The spin of six strongly repelling electrons on a seven-site cluster with 13 bonds

The seven sites have one orbital each, and the 13 bonds are 1–2–…–7, 1–7, 2–6, 3–5, 3–7, 4–6, 4–7 and 5–7. The Hamiltonian is H = −t Σ hᵢⱼ + U Σ nᵢ↑nᵢ↓, where hᵢⱼ = Σσ (c†ᵢσ cⱼσ + h.c.) hops along a bond. Here t = −1, so energies are in units of |t|.

This finite Hubbard model holds six electrons, and E(S) is its lowest energy with total spin S. Which spin does the ground state have at large U, and from which U on can that be proved?

Each U that suffices for the proof is rounded up, as are bounds marked ≤, and any U up to which a trial state wins is rounded down. Ratios and percentages come from the printed numbers.

The one-electron levels are −2.5525, −1.3909, −1, 0 (twice), 1 and 3.9434. The fully polarized state fills the lowest six, for an energy of −3.9434 at any U. There is one hole, and the product of the matrix elements −t is positive around every loop, so Nagaoka's theorem puts that state among the lowest at U = ∞. Let T be the hopping, P project on states with no doubly occupied site, and Q = 1 − P. At U = ∞ only PTP is left.

S | multiplets in P | in Q | lowest of T | lowest of PTP
0 | 35 | 455 | −9.8868 | −3.3256
1 | 63 | 525 | −8.8868 | −3.7759
2 | 35 | 105 | −7.4959 | −3.8864
3 | 7 | 0 | −3.9434 | −3.9434

The septet wins at U = ∞, and since that state feels no repulsion, its energy E* ≈ −3.9434 is an upper bound at every U. For another spin, let γ be the height of PTP above E*, and κ the depth of T below E*, so that Q(H − E*)Q ≥ U − κ. With B = QTP, the Schur complement shows that this spin lies above E* once U > κ + ‖B(PTP − E*)⁻¹B†‖, and more crudely once U > κ + ‖B‖²/γ. For S = 2 the crude value is about 3.5525 + 16.54/0.0570. Keeping all of QHQ gives the exact U at which the spin passes E*. Each value is rounded up and verified (0.2 s in all), and covers every larger U.

S | κ | γ | ‖B‖² | U that suffices: crude | with the resolvent | with all of QHQ
0 | 5.9434 | 0.6178 | 27.20 | 50.0 | 22.2 | 15.1
1 | 4.9434 | 0.1675 | 23.43 | 145 | 49.7 | 43.8
2 | 3.5525 | 0.0570 | 16.54 | 294 | 79.9 | 75.5

So the ground state is a septet for every U ≥ 75.5. The crude test asks for 3.9 times that, and the resolvent for 1.06 times. Trial states show where full polarization fails. Moving the top electron to the lowest orbital with its spin reversed gains 3.5525, and costs U times the double occupancy Σ⟨nᵢ↑⟩⟨nᵢ↓⟩ = 0.5672×0.1189 + 0.5383×0.2514 + 2×0.8407×0.2186 + 2×0.7154×0.0245 + 0.7825×0.1434 ≈ 0.718. A Gutzwiller factor g on the doubly occupied amplitudes trades one for the other.

g | ⟨T⟩ − E* ≤ | double occupancy ≤ | beats E* for U <
1 | −3.5524 | 0.71763 | 4.95
0.7 | −3.3684 | 0.55462 | 6.07
0.5 | −2.8505 | 0.38851 | 7.33
0.3 | −1.7214 | 0.18615 | 9.24
0.2 | −0.8850 | 0.09228 | 9.59
0.1 | 0.0745 | 0.02479 | never

The best state with one reversed spin beats E* up to U = 75.4. The threshold for full polarization therefore lies between 75.4 and 75.5. The table's best Gutzwiller state gets to 13% of the latter. Uncertified values of E(S) − E*, for the spins that depend on U, are:

U | S = 0 | S = 1 | S = 2
2 | −3.254 | −3.113 | −2.302
5 | −1.607 | −1.606 | −1.207
10 | −0.471 | −0.675 | −0.555
20 | 0.157 | −0.217 | −0.210
50 | 0.434 | 0.021 | −0.032
100 | 0.526 | 0.096 | 0.015
200 | 0.572 | 0.132 | 0.036

Other electron numbers N < 7 go the same way.

N | E* | other S | κ | γ | ‖B‖² | U with the resolvent | with all of QHQ
2 | −4.0945 (S = 0) | 1 | −0.1511 | 0.1511 | 0.00 | 0 | 0
3 | −5.0718 (S = 1/2) | 3/2 | −0.1284 | 0.1284 | 0.00 | 0 | 0
4 | −5.7288 (S = 1) | 0 | 2.1580 | 0.3604 | 22.21 | 25.4 | 20.1
4 | the same | 2 | −0.7854 | 0.7854 | 0.00 | 0 | 0
5 | −5.1625 (S = 3/2) | 1/2 | 3.7243 | 0.0348 | 24.02 | 239 | 233
5 | the same | 5/2 | −0.2191 | 0.2191 | 0.00 | 0 | 0